Is there a gap in a qutrit chain with the moves 01 ↔ 20, 02 ↔ 10 and 11 ↔ 22?

Each site of an infinite chain has the states |0⟩, |1⟩, |2⟩, and H = Σhᵢ, where hᵢ acts on 2 consecutive sites as P₁ + P₂ + P₃ + (1/2)P₄, with orthogonal projectors on
P₁: 3|01⟩ − 2|20⟩
P₂: 3|02⟩ − |10⟩
P₃: |11⟩ − 2|22⟩
P₄: |21⟩
Bound Δ, the infimum of the positive spectrum over all finite defects and domain walls between zero-energy states.

All bounds are rounded outwards (lower ones down, upper ones up). The percentage width comes from the printed bounds, as does the percentage after “at least”, which is rounded down.

The moves conserve the count N(1) + N(2). Up to period 3, the repeating pattern on which no term acts is 0.

Upper bounds. H maps a finite defect in such patterns only to other shapes and positions of it, and any positive level among these is at least Δ (z is the Bloch phase per step, tried at ±1). A search of hundreds of defects for low levels gave this example:
- …000 1 000… and …000 2 000… form a closed class, which travels in steps of 2. On it 130H = [[103,−60−39z⁻¹], [−60−39z,157]]. At z = 1 the lowest level is (130 − 9√130)/130 ≤ 0.210648.

On 3 sites, h₁+h₂ splits the strings on which it acts into connected classes:
001 020 100: [[90,−60,0], [−60,157,−39], [0,−39,13]]/130, characteristic polynomial x(65x² − 130x + 47), eigenvalues 0, (65 − 3√130)/65, (65 + 3√130)/65
002 010 200: [[117,−39,0], [−39,103,−60], [0,−60,40]]/130, characteristic polynomial x(130x² − 260x + 121), eigenvalues 0, 0.737, 1.26
011 022 102 110 201 220: [[116,−52,0,0,−60,0], [−52,221,−39,0,0,0], [0,−39,130,−39,0,0], [0,0,−39,39,0,−52], [−60,0,0,0,130,−60], [0,0,0,−52,−60,144]]/130, eigenvalues 0, 0.370, 0.824, 1.18, 1.63, …
012 202 210: [[90,−60,0], [−60,157,−39], [0,−39,78]]/130, characteristic polynomial 260x³ − 650x² + 435x − 81, eigenvalues 0.318, 0.631, 1.55
021 101 120: [[182,−39,0], [−39,103,−60], [0,−60,40]]/130, characteristic polynomial 260x³ − 650x² + 385x − 4, eigenvalues 0.0106, 0.937, 1.55
111 122 221: [[4,−4,−4], [−4,8,0], [−4,0,13]]/10, characteristic polynomial 50x³ − 125x² + 78x − 4, eigenvalues 0.0562, 0.957, 1.49
112 211 222: [[2,0,−4], [0,7,−4], [−4,−4,16]]/10, characteristic polynomial 50x³ − 125x² + 63x − 4, eigenvalues 0.0740, 0.588, 1.84
121 (and 1 more with this spectrum): 1/2

A short certificate, checked exactly, is M = 0.1{h₁,h₂} + 0.4{h₂,h₃} + 0.5{h₃,h₄} + 0.2{h₁,h₃} + 0.8{h₂,h₄} + {h₁,h₄} + ΣᵢΣ_P aᵢ(P) g(P) Pᵢ ≥ 0, where h = Σg(P) P:
projector | g | a₁, a₂, a₃, a₄ | g − Σa
P₁ | 1 | 0.05, 0.2, 0.34, 0.24 | 0.17
P₂ | 1 | 0.05, 0.22, 0.42, 0.14 | 0.17
P₃ | 1 | 0.2, 0.35, 0.3, −0.02 | 0.17
P₄ | 1/2 | 0.05, 0.23, 0.25, −0.2 | 0.17
The anticommutators have total weight 1 at each distance up to 3, as in H², and farther terms commute and have products ≥ 0. So the translates of M add up to at most H² − 0.17H, and Δ ≥ 0.17.

Lower bounds. Let εₘ be the least nonzero level of m consecutive terms with open ends. Terms more than 1 apart commute, so their products are ≥ 0, and ‖h‖ ≤ 1. Squaring the block and adding its translates, as Knabe did, then gives Δ ≥ (mεₘ − 1)/(m − 1), which no length below makes positive. More flexibly, a semidefinite program makes Σᵢⱼhᵢhⱼ/(m − |i − j|) − γΣhᵢ/m + Y⊗1 − 1⊗Y ≥ 0 on the block, where Y acts on the excited states of m − 1 terms, within each class of strings that they connect. Over all translates Y cancels and only distant products are missing, so H² ≥ γH and Δ ≥ γ.
m | largest matrix | εₘ ≥ | in the class of | unknowns in Y | γ | seconds
2 | 6 | 0.0105 | 021 | 4 | fails (≈ −0.74) | 0.02
3 | 12 | 0.0103 | 0012 | 47 | 0.184 | 0.05
4 | 30 | 0.0102 | 00021 | 339 | 0.210647 | 0.1
5 | 90 | 0.0102 | 000012 | – | not run | 0.03
6 | 210 | 0.0102 | 0000021 | – | not run | 0.1

What mattered at m = 4. Each version of that inequality is limited by a worst block state (uncertified), whose products at distance 0, 1, … add up to about the best γ, in units of its energy. With Y = 0 it has 36, 63, 1, <1% of its energy on successive terms, whereas Y forces equal shares.
version | % of its energy in the leading parts of h | products by distance | γ
Y = 0 | P₄: 60, P₂: 37, P₁: 3 | 0.699, −0.926, 0.022, 0.001 | none
no products beyond distance 1 | P₁: 44, P₃: 23, P₂: 18, P₄: 15 | 0.9246, −0.8945 | 0.0300
full | P₁: 50, P₂: 50 | 1.000, −0.789, ≈0, ≈0 | 0.210647

So 0.210647 ≤ Δ ≤ 0.210648, a width of under 0.001% of the upper bound. The level ε₆ ≤ 0.0103, with 32, 67, 1, <1, ≈0, ≈0% of its energy on successive terms, lies at least 95% below Δ: the ends put it inside the bulk gap.